Pairing of 8 active nucleons in orbits of a spherical Nilsson potential: quasi-spin bounds

Above a frozen core, the model keeps four levels (1f5/2, 2p3/2, 2p1/2, 0j15/2) at ε = 0, 0.5, 1.9, 2.4 MeV, with room for Ω = 3, 2, 1, 8 time-reversed pairs. All 8 nucleons are paired (seniority 0). With p_j pairs in level j, and S₊ = Σ S_j₊ creating a pair in any state,
H = p₂ + 3.8 p₃ + 4.8 p₄ − G S₊S₋, G = 0.4 MeV.
Bound the lowest energy E in this sector.

Bounds are rounded outwards (lower ones down, upper ones up), and the terms that go into them to the safe side. Gaps come from the printed numbers, unless stated otherwise.

The levels are quasi-spins 3/2, 1, 1/2, 4, with S_j₊S_j₋ = p_j(Ω_j − p_j + 1). The Fermi sea p = (3, 1, 0, 0) gives E ≤ 1 − 0.4·(3·1 + 1·2) = −1. The total quasi-spin is ≤ 7, so its Casimir gives S₊S₋ ≤ 4·11 = 44 and E ≥ 1 − 0.4·44 = −16.6. The state φ that attains 44 fills each level to 2/7, and has energy (2/7)·44.2 − 17.6 ≤ −4.97.

Schur complement. The state φ draws 4 of 14 places without replacement, so its energy variance is (4·10/13)·[200.76/14 − (44.2/14)²] ≤ 13.454. Orthogonal to φ the quasi-spin is ≤ 6, so S₊S₋ ≤ 3·10 and H ≥ 1 − 0.4·30 = −11. With φ's energy rounded down, the lower root of (−4.972 − E)(−11 − E) = 13.454 gives E ≥ −12.74.

Pair vibrations (RPA). Close the lowest two levels, with five pairs and energy 2. Let b = S_j₋/√Ω_j above and S_j₊/√Ω_j below. Then b†b is at most the number of excitations and [b, b†] ≤ 1, so Bogoliubov's sum of squares for true bosons, if stable, still bounds H from below. Give the bosons the coupling 0.14, and bound the other 0.26 of G by the Casimir. The modes solve
3/z + 2/(z − 1) + 1/(3.8 − z) + 8/(4.8 − z) = 1/0.14.
At z = 1.874 the left side is at most 1.6009 + 2.2884 + 0.5193 + 2.7342 < 1/0.14, so this chemical potential is stable, and the roots below that are ≤ 0.366 and 1.874. Their shifts from the closed levels give the zero-point energy, and the missing pair counts at the chemical potential, so E ≥ 2 − 1.874 − (0.366 − 0) − (1.874 − 1) − 0.26·44 ≥ −12.56.

Barta. No off-diagonal element of H is positive, so E is at least the least local energy Hψ/ψ of any ψ > 0. With the amplitude Π x_j^p_j on each placement of the 4 pairs, Hψ/ψ = Σ 2ε_j p_j − G[4 + (Σ p_j/x_j)(Σ (Ω_j − p_j) x_j)]. For x = 1, 0.76, 0.46, 0.41, the five lowest of the 20 fillings p and the highest are
(2, 2, 0, 0): 2 − 0.4·(4 + 4.632·4.74) ≥ −8.39
(3, 1, 0, 0): 1 − 0.4·(4 + 4.316·4.5) ≥ −8.37
(0, 0, 1, 3): 18.2 − 0.4·(4 + 9.491·6.57) ≥ −8.35
(0, 0, 0, 4): 19.2 − 0.4·(4 + 9.757·6.62) ≥ −8.24
(1, 2, 1, 0): 5.8 − 0.4·(4 + 5.806·5.28) ≥ −8.07
(2, 0, 0, 2): 9.6 − 0.4·(4 + 6.879·5.44) ≥ −6.97
So E ≥ −8.39.

Two-level pieces. Write H as a sum of three pieces, each with one step of the spectrum and a share of G, so that E is at least the sum of their minima. With q pairs above level k, a piece is tridiagonal in q, for two quasi-spins that Perron–Frobenius makes maximal.
k | piece | quasi-spins | q | lowest ≥
1 | 1 q − 0.08 S₊S₋ | 3/2, 11/2 | 1 to 4 | −0.934
2 | 2.8 q − 0.24 S₊S₋ | 5/2, 9/2 | 0 to 4 | −5.150
3 | 1 q − 0.08 S₊S₋ | 3, 4 | 0 to 4 | −1.918
Piece 1 has diagonal (−0.12, 0.08, 0.6, 1.44) and off-diagonal −0.08·(√60, √108, √96). Shifted by 0.934, its pivots are 0.814, 0.542, 0.259, 0.0048 > 0.
Piece 2 has diagonal (−1.92, −1.52, −0.16, 2.16, 5.44) and off-diagonal −0.24·(√72, 12, √168, √120). Shifted by 5.150, its pivots are 3.23, 2.35, 1.45, 0.657, 0.070 > 0.
Piece 3 has diagonal (−0.96, −0.6, 0.08, 1.08, 2.4) and off-diagonal −0.08·(√96, √168, √180, √120). Shifted by 1.918, its pivots are 0.958, 0.677, 0.409, 0.182, 0.088 > 0.
Summing all three, E ≥ −8.002.

The projected BCS state (S₁₊ + 0.81 S₂₊ + 0.46 S₃₊ + 0.39 S₄₊)⁴|0⟩/4! has a squared norm of about 19.7, the t⁴ coefficient of (1 + t)³ (1 + 0.6561 t)² (1 + 0.2116 t) (1 + 0.1521 t)⁸. It has ⟨p⟩ ≈ 1.72, 0.914, 0.195, 1.17 and, from unrounded values, Σ 2ε_j⟨p_j⟩ ≤ 7.26978 and ⟨S₊S₋⟩ ≥ 37.08639, so E ≤ 7.26978 − 0.4·37.08639 ≤ −7.5647. Barta's least and greatest local energies Hψ/ψ for a converged ψ > 0 (20 components, 10 ms) give −7.5730 ≤ E ≤ −7.5729, with ⟨p⟩ ≈ 1.72, 0.906, 0.195, 1.18. That upper bound is a gain of 6.5729 MeV on the sea, of which this projected state misses 0.12%.

The column G = 0.4 gives the gap from each lower bound above to −7.5729, as a share of that gain. The other two use their own gains, and retuned, unrounded bounds.
method | G = 0.1 | G = 0.4 | G = 1.6 | time
Casimir | 1519% | 137% | 21% | <1 ms
Schur | 1428% | 79% | 1.0% | <1 ms
bosons | 135% | 76% | 14% | 60 ms
Barta | 141% | 12% | 0.38% | 10 ms
two-level pieces | 167% | 6.5% | 0.19% | 20 ms